A donor in a parabolic wire and a parallel magnetic field

The confinement has ω_x = 0.25 and ω_y = 0.5, and B = 1 lies along z. In effective atomic units and without spin, H = ½(p + A)² + 0.03125x² + 0.125y² − 1/r, with A = (−(2/3)y, (1/3)x, 0). Enclose E, the lowest level with even parity under (x, y) → (−x, −y) and even parity under z → −z, in the 3D continuum.

Bounds, including intermediate ones, are rounded outwards (lower ones down, upper ones up). Gaps and percentages come from the printed numbers.

Expanded, H = H₀ − 1/r with H₀ = ½p² + (25/288)x² + (25/72)y² + (1/3)x p_y − (2/3)y p_x. Its normal modes have Ω⁴ − 1.3125Ω² + 1/64 = 0, or Ω = 0.10961 and 1.1404, and motion along z is free. So its spectrum in the sector starts at E₀ = 0.625.

By the diamagnetic inequality, 0.43(p + A)² − 1/r ≥ −0.5/0.86. The rest of H is at least 0.1568, so E ≥ −0.4246. Giving 0.175p² to the attraction puts its level n = 1 at −0.5/0.35. Then H₀ − 0.175p² has Ω⁴ − (581/576)Ω² + 1.20563e-5 = 0, or Ω = 0.0034573 and 1.0043, so it's at least 0.5038. Together, E ≥ −0.9248. From above, the trial function e^(−λr) with nℓ, m = 1s, 0 has ⟨H⟩ = 0.5λ² − λ + (125/288)/λ², and λ = 1.4 gives E ≤ −0.1985.

To prove E ≥ ε, show that H − ε has no negative eigenvalue. For a share t of the kinetic energy, write H − ε = [t(p² + λ²)/2 − 1/r] + W. The bracket is diagonal in the Sturmians, which are Coulomb functions with the common exponent λ and ⟨1/r⟩ = 1. Its entries are tλn − 1, with n = radial nodes + ℓ + 1, so only the first few are negative. If W ≥ 0, then W ≥ WP(PWP)⁻¹PW for any projector P (Aronszajn), and with P on a few Sturmians that leaves a finite matrix. For one function φ, with w = ⟨s, Wφ⟩ on each Sturmian s, the determinant changes sign, so that one negative eigenvalue is lifted, if ⟨φ, Wφ⟩ + Σw²/(tλn − 1) < 0. Sturmians left out of a table have w = 0.

Take t = 0.35, λ = 2.2 and ε = −0.344. Then H₀ − 0.175p² has Ω⁴ − (581/576)Ω² + 1.205633e-5 = 0, or Ω = 0.003457270 and 1.004325, so it's at least 0.50389. That is at least ε + tλ²/2 = 0.503, so W ≥ 0. For the single Sturmian φ with nℓ, m = 1s, 0,
  Wφ = [1.43/r − 2.076 + (25/288)x² + (25/72)y² + (1/3)x p_y − (2/3)y p_x]φ.
The table has each operator's element between s and φ at λ = 1. By scaling, w is their sum with the weights −2.076/2.2 ≈ −0.94364, (25/288)/2.2³ ≈ 0.0081523, (25/72)/2.2³ ≈ 0.032609, (1/3)/2.2 ≈ 0.15152 and (−2/3)/2.2 ≈ −0.30303, plus 1.43 for s = φ.
s (nℓ, m) | overlap | x² | y² | x p_y | y p_x | w | tλn − 1 | w²/(tλn − 1)
1s, 0 | 1 | 1 | 1 | 0 | 0 | 0.5271 | −0.23 | −1.208
2s, 0 | −√2/2 | −3√2/2 | −3√2/2 | 0 | 0 | 0.5808 | 0.54 | 0.6247
3s, 0 | 0 | √3 | √3 | 0 | 0 | 0.07060 | 1.31 | 0.0038
3d, 2 | 0 | 3/2 | −3/2 | 1/2 | 1/2 | −0.1124 | 1.31 | 0.009644
3d, 0 | 0 | −√6/2 | −√6/2 | 0 | 0 | −0.04992 | 1.31 | 0.0019
3d, −2 | 0 | 3/2 | −3/2 | −1/2 | −1/2 | 0.03907 | 1.31 | 0.0012
4s, 0 | 0 | −1/2 | −1/2 | 0 | 0 | −0.02038 | 2.08 | 2.0e-4
4d, 2 | 0 | −√6/4 | √6/4 | 0 | 0 | 0.01498 | 2.08 | 1.1e-4
4d, 0 | 0 | 1/2 | 1/2 | 0 | 0 | 0.02038 | 2.08 | 2.0e-4
4d, −2 | 0 | −√6/4 | √6/4 | 0 | 0 | 0.01498 | 2.08 | 1.1e-4
The last column and ⟨φ, Wφ⟩ = 0.5271 add up to −0.039 < 0. That lifts the bracket's only negative entry, so E ≥ −0.344.

A mixture φ = Σ c·s does better, at t = 0.35, λ = 2 and ε = −0.295. Then H₀ − 0.175p² has Ω⁴ − (581/576)Ω² + 1.205633e-5 = 0, or Ω = 0.003457270 and 1.004325, so it's at least 0.50389. That covers ε + tλ²/2 = 0.405. With ⟨X⟩ for ⟨s, Xφ⟩ at λ = 2,
  w = ⟨s, Wφ⟩ = 1.3·n·c − 1.705⟨1⟩ + (25/288)⟨x²⟩ + (25/72)⟨y²⟩ + (1/3)⟨x p_y⟩ − (2/3)⟨y p_x⟩.
s (nℓ, m) | c | ⟨1⟩ | ⟨x²⟩ | ⟨y²⟩ | ⟨x p_y⟩ | ⟨y p_x⟩ | w | tλn − 1 | w²/(tλn − 1)
1s, 0 | 4 | 2.35355 | 0.765165 | 0.765165 | 0 | 0 | 1.51930 | −0.3 | −7.69424
2s, 0 | −1 | −2.4142136 | −1.9356602 | −1.9356602 | 0 | 0 | 0.676104 | 0.4 | 1.14279
3s, 0 | 0 | 0.612372 | 2.09077 | 2.09077 | 0 | 0 | −0.136642 | 1.1 | 0.01697
3d, 2 | 0 | 0 | 1.412913 | −1.412913 | 1.353553 | 1.353553 | −0.819130 | 1.1 | 0.609976
3d, 0 | 0 | 0 | −1.15364 | −1.15364 | 0 | 0 | −0.500712 | 1.1 | 0.227920
3d, −2 | 0 | 0 | 1.4129126 | −1.4129126 | −1.3535534 | −1.3535534 | 0.0832385 | 1.1 | 0.006299
4s, 0 | 0 | 0 | −1.045495 | −1.045495 | 0 | 0 | −0.453774 | 1.8 | 0.114395
4d, 2 | 0 | 0 | −0.955705 | 0.955705 | −0.433013 | −0.433013 | 0.393219 | 1.8 | 0.0859007
4d, 0 | 0 | 0 | 0.780330 | 0.780330 | 0 | 0 | 0.338685 | 1.8 | 0.0637264
4d, −2 | 0 | 0 | −0.955705 | 0.955705 | 0.433013 | 0.433013 | 0.104544 | 1.8 | 0.006072
5s, 0 | 0 | 0 | 0.1976424 | 0.1976424 | 0 | 0 | 0.0857823 | 2.5 | 0.002943
5d, 2 | 0 | 0 | 0.202523 | −0.202523 | 0 | 0 | −0.0527404 | 2.5 | 0.001113
5d, 0 | 0 | 0 | −0.1653595 | −0.1653595 | 0 | 0 | −0.0717706 | 2.5 | 0.002060
5d, −2 | 0 | 0 | 0.202523 | −0.202523 | 0 | 0 | −0.0527404 | 2.5 | 0.001113
Here Σ cw = 5.401 and the last column sums to −5.413. Their total is negative, so E ≥ −0.295.

Now P takes all Sturmians with n ≤ N. The upper bound is Rayleigh–Ritz's in the same shells, with its own λ, and both are checked in interval arithmetic.
N | functions | λ | t | lower | upper | gap/binding | seconds, given λ
1 | 1 | 2.2 | 0.35 | −0.344 | −0.198 | 0.17 | 0.02
2 | 2 | 2.1 | 0.35 | −0.278 | −0.223 | 0.062 | 0.01
3 | 6 | 2.1 | 0.348 | −0.2644 | −0.2509 | 0.015 | 0.04
5 | 19 | 2.1 | 0.345 | −0.25627 | −0.25496 | 0.0015 | 0.04
7 | 44 | 2.1 | 0.34 | −0.255542 | −0.255443 | 1.1e-4 | 0.04
10 | 110 | 2.5 | 0.25 | −0.2554773 | −0.2554731 | 4.8e-6 | 0.09
14 | 280 | 3 | 0.18 | −0.255474243 | −0.255474176 | 7.6e-8 | 0.4
The binding energy obeys 0.880474176 ≤ E₀ − E ≤ 0.880474243, and relative gaps use its lower end. The earlier lower bounds fall short of the best upper one by 19% (diamagnetic inequality), 76% (shared kinetic energy), 10% (one-function projection) and 4.5% (mixture).

Perturbation theory from −1/2 adds 125/288 at first order, and −0.6750 (ℓ = 0) and −0.3543 (ℓ = 2) at second order. Its total, −1.095, is below the best lower bound by 95.3% of the binding energy.

Keeping only the lowest angular momenta, at N = 7 and the same λ, with t searched afresh:
max ℓ | its weight in ψ at N = 14 (uncertified) | lower | upper
0 | 0.9839 | −0.274 | −0.227
2 | 0.0156 | −0.2569 | −0.2541
4 | 4.6e-4 | −0.25562 | −0.25537

The best Ritz function's moments (uncertified), with the first trial's in brackets, are ⟨1/r⟩ ≈ 1.25 (1.40), ⟨x²⟩ ≈ 0.507 (0.510), ⟨y²⟩ ≈ 0.430 (0.510), ⟨z²⟩ ≈ 0.697 (0.510) and ⟨L_z⟩ ≈ 0.00951 (0).

Other levels, bounded the same way:
sector | level | lower | upper | level − E ≥ | ≤
even m, odd in z | 1 | 0.35595 | 0.35663 | 0.61142 | 0.61211
odd m, even in z | 1 | 0.25343 | 0.25346 | 0.50890 | 0.50894
odd m, odd in z | 1 | 0.5202 | 0.5243 | 0.7756 | 0.7798

Varying B:
B | E₀ | binding at least | at most
0.35 | 0.4138 | 0.78306 | 0.78309
0.7 | 0.5130 | 0.83122 | 0.83128
1 | 0.625 | 0.88047 | 0.88048
1.4 | 0.7941 | 0.94678 | 0.94679